A random-field ferromagnet on the honeycomb lattice, repeating every 32 sites

The infinite honeycomb lattice consists of the integer points (x, y) with x − y not divisible by 3, with metric R² = x² + xy + y². Spins σ = ±1 have H = −Σ J σσ′ − Σ η σ, with bonds on the pairs at R² = 1. The couplings have periods (4,4) and (−4,8). A cell's sites are a (1,0), b (0,1), c (2,1), d (0,2), e (1,2), f (3,2), g (−1,3), h (1,3), i (2,3), j (4,3), k (−1,4), l (0,4), m (2,4), n (3,4), o (−2,5), p (0,5), q (1,5), r (3,5), s (−2,6), t (−1,6), u (1,6), v (2,6), w (−3,7), x (−1,7), y (0,7), z (2,7), A (−2,8), B (0,8), C (1,8), D (−1,9), F (1,9), G (0,10). Two letters name a bond, which may cross into the next cell. Unless listed, J = 1 and η = 0.

Sample 1: η = −1 on h, A; η = 1 on t, u, D; η = −2 on d, i, l, q; η = 2 on c, n, o, r, C; η = −3 on b, f, p, B; η = 3 on a, e, k, w, x, y.
Sample 2: η = −1 on m, F; η = −2 on a, e, q; η = 2 on i; η = −3 on g, p, t; η = 3 on v.
Sample 3: η = −1 on e, m, r, u, y, A; η = 1 on l, n, q, z; η = −2 on i, j, w, x, D; η = 2 on b, o; η = −3 on h, t, v, B, F; η = 3 on c, d, g.
Sample 4: η = −1 on h, u, C; η = 1 on g, k, q, v, B, D; η = −2 on r, t; η = 2 on z; η = −3 on e, f, o, F; η = 3 on a, j, l, m, s, w, G.

Bound each sample's ground-state energy per cell, E₀, over all configurations of the infinite lattice.

Per cell, E = −S + 2W, where S is the sum of the strengths |J| and |η|, and W is that sum over the broken (positive) terms. A path of bonds between opposite fields, written [a…b], must break a bond or an end's field. If such paths are weighted so that those through each term add to at most its strength, their total weight is at most W. Those tried here repeat no letter and have at most 6 terms.

Sample 1 has S = 101. Its shortest candidates have 3 terms ([BC], [BD], [aA], [ab], [br], [cA], [de], [eh], [fD], [kl], [pt], [qu], [xA], [yB]), and the best weights give W ≥ 11. Breaking ab, br, de, eh, kl, pt, qu, yB, BC, A, D in every cell (a single letter is a field) would pay for these, but gives [cDf] no break. Allowing up to 4, 5 terms (44, 93 candidates) gives 14, 15.
The certificate puts weight 1 on [ab], [br], [de], [eh], [kl], [pt], [qu], [xA], [yB], [BD], [BC], [cDf], [dgk], [nmq], [fGjn]. So E₀ ≥ −101 + 2·15 = −71.
Setting σ = −1 only on b, d, f, h, i, l, m, p, q breaks ab, br, de, dg, eh, fD, fG, kl, mn, pt, qu, A, B, so W = 15 and E₀ = −71. The shortest paths proved 73% of W.

Sample 2 has S = 70. Its shortest candidate has 3 terms ([im]), and the best weights give W ≥ 1. Breaking im in every cell would pay for it, but gives [ehi] no break. Allowing up to 4, 5 terms (5, 13 candidates) gives 4, 5.
The certificate puts weight 1 on [im], [ehi], [gzv], [quv], [abrv]. So E₀ ≥ −70 + 2·5 = −60.
Setting σ = +1 only on v breaks rv, uv, vz, i, so W = 5 and E₀ = −60. The shortest paths proved 20% of W.

Sample 3 has S = 96. Its shortest candidates have 3 terms ([br], [cA], [cD], [ce], [de], [hl], [jn], [mn], [mq], [nr], [oF], [qu], [vz]), and the best weights give W ≥ 9. Breaking br, cA, cD, hl, oF, vz, e, n, q in every cell would pay for these, but gives [baw] no break. Allowing up to 4, 5 terms (40, 93 candidates) gives 13, 14.
The certificate puts weight 1 on [br], [cA], [ce], [cD], [jn], [mq], [oF], [baw], [deh], [gzv], [lpt], [osw], [zCF], [gklh]. So E₀ ≥ −96 + 2·14 = −68.
Setting σ = +1 only on b, d, g, k, o breaks ab, br, de, gz, kl, os, oF, c, l, n, q, z, so W = 14 and E₀ = −68. The shortest paths proved 64% of W.

Sample 4 has S = 96. Its shortest candidates have 3 terms ([BC], [FG], [fD], [fG], [hl], [ko], [os], [qu], [rv], [st], [uv], [zC]), and the best weights give W ≥ 10. Breaking fD, fG, hl, ko, os, rv, st, FG, u, C in every cell would pay for these, but gives [abr] no break. Allowing up to 4, 5 terms (43, 95 candidates) gives 15, 16.
The certificate puts weight 1 on [fD], [fG], [hl], [ko], [os], [qu], [rv], [st], [zC], [FG], [edg], [fim], [lpt], [mnr], [BCF], [aAce]. So E₀ ≥ −96 + 2·16 = −64.
Setting σ = −1 only on e, f, h, i, o, C, F breaks ce, de, fD, fG, hl, im, ko, os, zC, BC, FG, r, t, u, so W = 16 and E₀ = −64. The shortest paths proved 63% of W.

All this took 0.2 s, with the cell's paths already listed.